Certified bond orders and charges of a seven-site cluster with 10 bonds in the extended Hubbard model

The seven sites have one orbital each, and the 10 bonds are 1–2–3–4–5, 1–3, 1–4, 1–5, 1–7, 3–7 and 4–6. The Hamiltonian is H = −t Σ hᵢⱼ + U Σ nᵢ↑nᵢ↓ + V Σ (nᵢ − 1)(nⱼ − 1), where hᵢⱼ = Σσ (c†ᵢσ cⱼσ + h.c.) hops along a bond. Here t = 1, U = 6 and V = 1.5 on the bonds, so energies are in units of t.

Consider the lowest state of this finite lattice model with four electrons and total spin S = Sᶻ = 0, or the equal mixture if there are several. We bound its expectation values of 12 local operators X, such as h₄₅, n₄, n₆↑n₆↓ and S₄·S₅. A bond's order is ⟨hᵢⱼ⟩/2.

Bounds are rounded outwards (lower ones down, upper ones up, after a tiny safety margin that can shift even round values). Ratios and percentages come from the printed numbers.

The one-electron levels are −3.335, −1.036, −0.200, 0, 0.858, 1.592 and 2.120, so four free electrons close a shell below a gap of 0.836. Site by site, the frontier orbitals are (0.09, 0.36, 0.28, −0.50, −0.41, −0.49, 0.36) at −1.036 and (0.26, −0.09, −0.28, −0.13, 0.64, −0.65, −0.09) at −0.200. A Lanczos vector of spin 0 over 441 determinants shows that the lowest singlet has ⟨H⟩ ≤ −5.9434, against −5.2139 for the best determinant found, a correlation energy of 0.7295. So that singlet's ⟨X⟩ lies between the least and greatest values over all moments that obey its ceiling on ⟨H⟩, make ⟨A†B⟩ a positive semidefinite matrix, and have ⟨A†Z⟩ = 0 for Z = Σnᵢ − 4 and the total Sᶻ and S⁺. They are also invariant under spin rotations and the symmetry (2↔7). A and B run over 1, cᵢσ, nᵢ, nᵢ↑nᵢ↓, cᵢ↑cᵢ↓ and the spins Sᵢ and the families below, together with adjoints, spin-rotated images and i ↔ j.

level | added | moments | ⟨H⟩ ≥ | room under the ceiling | room/correlation energy | seconds for all X
1 | nᵢ↓cᵢ↑ on the 7 sites | 170 | −7.9268 | 1.9834 | 272% | 1.2
2 | c†c and cc on all 21 pairs (the D, Q and G conditions) | 570 | −6.0303 | 0.0869 | 12% | 11
3 | Sᶻᵢcⱼ↑ + S⁻ᵢcⱼ↓ on the 10 bonds; nᵢcⱼ↑ on the 10 bonds; c†ⱼ↓cᵢ↑cᵢ↓ on the 10 bonds | 1314 | −5.9929 | 0.0495 | 6.8% | 51
4 | stationarity conditions, ⟨[H, A†B]⟩ = 0, true of any eigenstate, for A and B of the form cᵢ↑ or nᵢ↓cᵢ↑ | 1338 | −5.9907 | 0.0473 | 6.5% | 48

Each end of each interval on ⟨X⟩ has its own verified certificate.

X | free electrons | level 1 | level 2 | level 3 | level 4 | symmetry-averaged trial state
h₁₂ | 0.788 | [−0.45, 1.40] | [0.50, 0.85] | [0.552, 0.809] | [0.628, 0.743] | 0.692
h₁₃ | 1.134 | [−0.67, 1.85] | [0.71, 1.27] | [0.813, 1.221] | [0.905, 1.128] | 1.056
h₁₄ | 0.769 | [−0.93, 1.85] | [0.47, 1.09] | [0.565, 1.022] | [0.686, 0.903] | 0.814
h₃₄ | 0.250 | [−1.21, 1.80] | [−0.22, 0.44] | [−0.131, 0.340] | [−0.012, 0.222] | 0.082
h₄₅ | 1.325 | [−0.98, 1.91] | [0.80, 1.35] | [0.904, 1.304] | [0.976, 1.210] | 1.147
h₄₅ − h₃₄ | 1.075 | [−2.21, 2.49] | [0.50, 1.42] | [0.669, 1.328] | [0.792, 1.184] | 1.065
n₄ | 0.884 | [0.10, 1.62] | [0.64, 1.03] | [0.701, 0.989] | [0.789, 0.907] | 0.857
n₆ | 0.509 | [−0.01, 1.18] | [0.16, 0.60] | [0.214, 0.540] | [0.291, 0.444] | 0.358
n₄↑n₄↓ | 0.196 | [−0.01, 0.68] | [0.033, 0.196] | [0.050, 0.175] | [0.084, 0.130] | 0.111
n₆↑n₆↓ | 0.065 | [−0.01, 0.33] | [−0.001, 0.024] | [−0.0001, 0.0171] | [0.0014, 0.0110] | 0.0031
S₃·S₄ | −0.006 | [−0.72, 0.72] | [−0.15, 0.07] | [−0.103, 0.046] | [−0.094, 0.043] | −0.011
S₄·S₅ | −0.165 | [−0.73, 0.73] | [−0.36, −0.11] | [−0.337, −0.152] | [−0.286, −0.193] | −0.252

Level 2 proves that ⟨h₄₅⟩ > ⟨h₃₄⟩ and that the interaction lowers ⟨n₆↑n₆↓⟩. Level 4 proves that the interaction lowers ⟨S₄·S₅⟩. Subtracting level 4's intervals of h₄₅ and h₃₄ would give [0.754, 1.222], 1.19 times as wide as bounding the difference itself. Stationarity narrows the intervals by 8% for S₃·S₄ up to 63% for n₄↑n₄↓.

A worse trial state raises the ceiling. At level 3 the interval for h₃₄ then grows like this:

ceiling raised by | room | interval | width/√room
0 | 0.0495 | [−0.131, 0.340] | 2.1
0.05 | 0.0995 | [−0.226, 0.444] | 2.1
0.1 | 0.1495 | [−0.298, 0.524] | 2.1
0.7 | 0.7495 | [−0.770, 1.108] | 2.2

From the first row to the third, the width goes as the room to the power 0.50, near the ½ expected if the least energy at fixed ⟨X⟩ is quadratic in ⟨X⟩.